Moment hierarchy for the spin-1/2 XXZ model on the pendant-spin rutile net, J = (1, 1, 1, 1), Δ = 2

Spins 1/2 with Pauli matrices X, Y, Z sit on the infinite rutile net with one extra site hanging from every site. Its 3D cell has twelve sites (A1, A2, B1 to B4, C1, C2, D1 to D4), and B1(1,−1,0) is B1 shifted by (1,−1,0) cells. Each cell's 18 bonds form four symmetry classes:
class 1, J₁ = 1: A1–B3, A1–B4, A2–B1(1,−1,0), A2–B2 (making three-site paths)
class 2, J₂ = 1: A1–B1, A1–B1(0,0,−1), A1–B2, A1–B2(0,0,−1), A2–B3(0,−1,0), A2–B3(0,−1,1), A2–B4(1,0,0), A2–B4(1,0,1) (making one-dimensional strands)
class 3, J₃ = 1: A1–C1, A2–C2 (to the pendant sites, making dimers)
class 4, J₄ = 1: B1–D1, B2–D2, B3–D3, B4–D4 (to the pendant sites, making dimers)
H = Σ J (XᵢXⱼ + YᵢYⱼ + Δ ZᵢZⱼ) counts each bond once, with Δ = 2. Bound the ground-state energy per site, e.

Bounds and proved ranges are rounded outwards (lower ends down, upper ends up). Gaps and percentages come from the printed numbers.

Let t₁, t₂, t₃, t₄ be the means of ⟨XX + YY⟩ over each class and z₁, z₂, z₃, z₄ those of ⟨ZZ⟩ over each class. Then e = (1/3)t₁ + (2/3)t₂ + (1/6)t₃ + (1/3)t₄ + (2/3)z₁ + (4/3)z₂ + (1/3)z₃ + (2/3)z₄. Averaged over spin rotations about z, a bond has ⟨XX⟩ = ⟨YY⟩ = t/2. One bond splits into blocks with ZZ = −1 and 1, with levels −4, 0, 2. Term by term, e ≥ −(3/2) × 4 = −6.0000.

Any state bounds e from above. These repeat a unit along the given cell vectors, perhaps with commuting or disjoint gates on top, so that interval arithmetic can evaluate them on the infinite lattice.
optimized unit | repeated by | e ≤
twelve unentangled spins | (1,0,0) (0,1,0) (0,0,1) | −3 + 10⁻⁶
twelve spins with 18 commuting gates exp(−iθSᶻSᶻ), one a bond, in local axes | (1,0,0) (0,1,0) (0,0,1) | −3.2406
two 12-site clusters | (1,0,0) (0,1,1) (0,1,−1) | −3.1921
one 16-site and one 8-site cluster joined by three 4-site gates | (1,0,0) (0,1,0) (0,0,2) | −3.2366

The matrix ⟨P†Q⟩ over any list of operators is positive semidefinite in every state. A ground state averaged over symmetries keeps its energy, so entries can be equated under translations and 16 point operations, and many vanish or coincide by spin symmetries and time reversal. Optimizing over the remaining entries, or moments, is a semidefinite program, whose dual certificate is verified in interval arithmetic. Lists are centred on A1, B1, C1 and D1, with 1 included, and reach is the sum of an operator's sites' distances from the centre, in bonds. For example, with A1, B3, B1, C1 as sites 0 to 3, the matrix's real part includes
P \ Q | X₀ | X₁ | X₂ | iZ₀Y₂ | iZ₀Y₃
X₀ | 1 | (1/2)t₁ | (1/2)t₂ | (1/2)t₂ | (1/2)t₃
X₁ | (1/2)t₁ | 1 | ⟨X₁X₂⟩ | 0 | 0
X₂ | (1/2)t₂ | ⟨X₁X₂⟩ | 1 | −z₂ | 0
iZ₀Y₂ | (1/2)t₂ | 0 | −z₂ | 1 | ⟨Y₂Y₃⟩
iZ₀Y₃ | (1/2)t₃ | 0 | 0 | ⟨Y₂Y₃⟩ | 1

rung | operators added (how many at each centre) | moments | e ≥ | relative gap to −3.2406 | seconds
1 | X, Y, Z to reach 1 (24+15+6+6); H's own bond strings to reach 1 (21+12+3+3) | 30 | −3.4641 | 6.9% | <0.1
2 | X, Y, Z to reach 2 (72+66+24+15) | 156 | −3.4641 | 6.9% | <0.1
3 | other Pauli strings on bonds to reach 1 (42+24+6+6) | 156 | −3.2961 | 1.7% | 0.1
4 | products of spins two steps apart to reach 2 (333+207+54+27) | 1247 | −3.2754 | 1.1% | 1
5 | three-spin products to reach 2 (567+162+0+0) | 1247 | −3.2649 | 0.75% | 2
6 | H's own bond strings to reach 3 (75+66+21+12); other Pauli strings on bonds to reach 3 (150+132+42+24) | 3644 | −3.2531 | 0.39% | 21
Three-spin products live on connected triples.

Starting from rung 5's −3.2649, each group of operators is either dropped or extended by one shell, and the extensions' gains were used to choose rung 6:
operators | e ≥ if dropped | next reach (how many) | moments | e ≥ if extended
X, Y, Z | −3.2649 | not run | – | –
H's own bond strings | −3.2649 | 3 (75+66+21+12) | 2366 | −3.2595
other Pauli strings on bonds | −3.2649 | 3 (150+132+42+24) | 2561 | −3.2532
products of spins two steps apart | −3.2763 | not run | – | –
three-spin products | −3.2754 | not run | – | –
Dropping products of spins two steps apart costs most, 0.0114 or 47% of that rung's gap. Of the extensions that were run, that of other Pauli strings on bonds gains most, 0.0117 or 48% of that rung's gap. Adding other Pauli strings on bonds gained 0.168 at first, but none of that is lost by dropping them now.

Rung 6 raises the −6.0000 found by hand to −3.2531, with a separate certificate that isn't printed. So −3.2531 ≤ e ≤ −3.2406, which is 0.2406 to 0.2531 below the unentangled state's −3. Quantum Monte Carlo on 1152 sites at temperature 1/10 gives an uncertified −3.2467 ± 0.0004. Minimizing and maximizing a mean under rung 5 and e ≤ −3.2406 bounds it too.
symmetry-averaged mean | rung 6, uncertified | best trial state | proved range
t₁ | −0.224 | −0.201 | −0.416 to −0.049
t₂ | −0.226 | −0.201 | −0.368 to −0.104
t₃ | −0.372 | −0.330 | not run
t₄ | −0.681 | −0.622 | not run
z₁ | −0.883 | −0.900 | not run
z₂ | −0.883 | −0.900 | not run
z₃ | −0.957 | −0.967 | not run
z₄ | −0.979 | −0.983 | −0.994 to −0.933
XX on A1–D3 (2 steps) | 0.025 | not run | −0.017 to 0.078
XX on A1–D1 (2 steps) | 0.025 | not run | −0.007 to 0.071
XX on A1–B3(−1,0,0) (3 steps) | −0.013 | not run | −0.195 to 0.179
XX on A1–B3(0,0,1) (3 steps) | −0.014 | not run | not run
XX on A1–D3(−1,0,0) (4 steps) | 0.017 | not run | not run

At other values of Δ, rung 5 and a state with commuting gates, its repeating unit and angles chosen afresh for each row, give these bounds, beside some of the rung's uncertified means:
Δ | e ≥ | e ≤ | relative gap | z₁ | z₂ | z₃ | z₄ | XX on A1–D3
0.5 | −1.8506 | −1.7612 | 5.1% | −0.16 | −0.16 | −0.31 | −0.54 | 0.43
1 | −2.0855 | −1.9356 | 7.7% | −0.35 | −0.36 | −0.56 | −0.73 | 0.28
1.5 | −2.6120 | −2.5621 | 1.9% | −0.76 | −0.77 | −0.89 | −0.95 | 0.06
2.5 | −3.9598 | −3.9451 | 0.37% | −0.92 | −0.92 | −0.97 | −0.99 | 0.02
3 | −4.6736 | −4.6638 | 0.21% | −0.95 | −0.95 | −0.98 | −0.99 | 0.01
4 | −6.1291 | −6.1237 | 0.088% | −0.97 | −0.97 | −0.99 | −0.99 | 0.01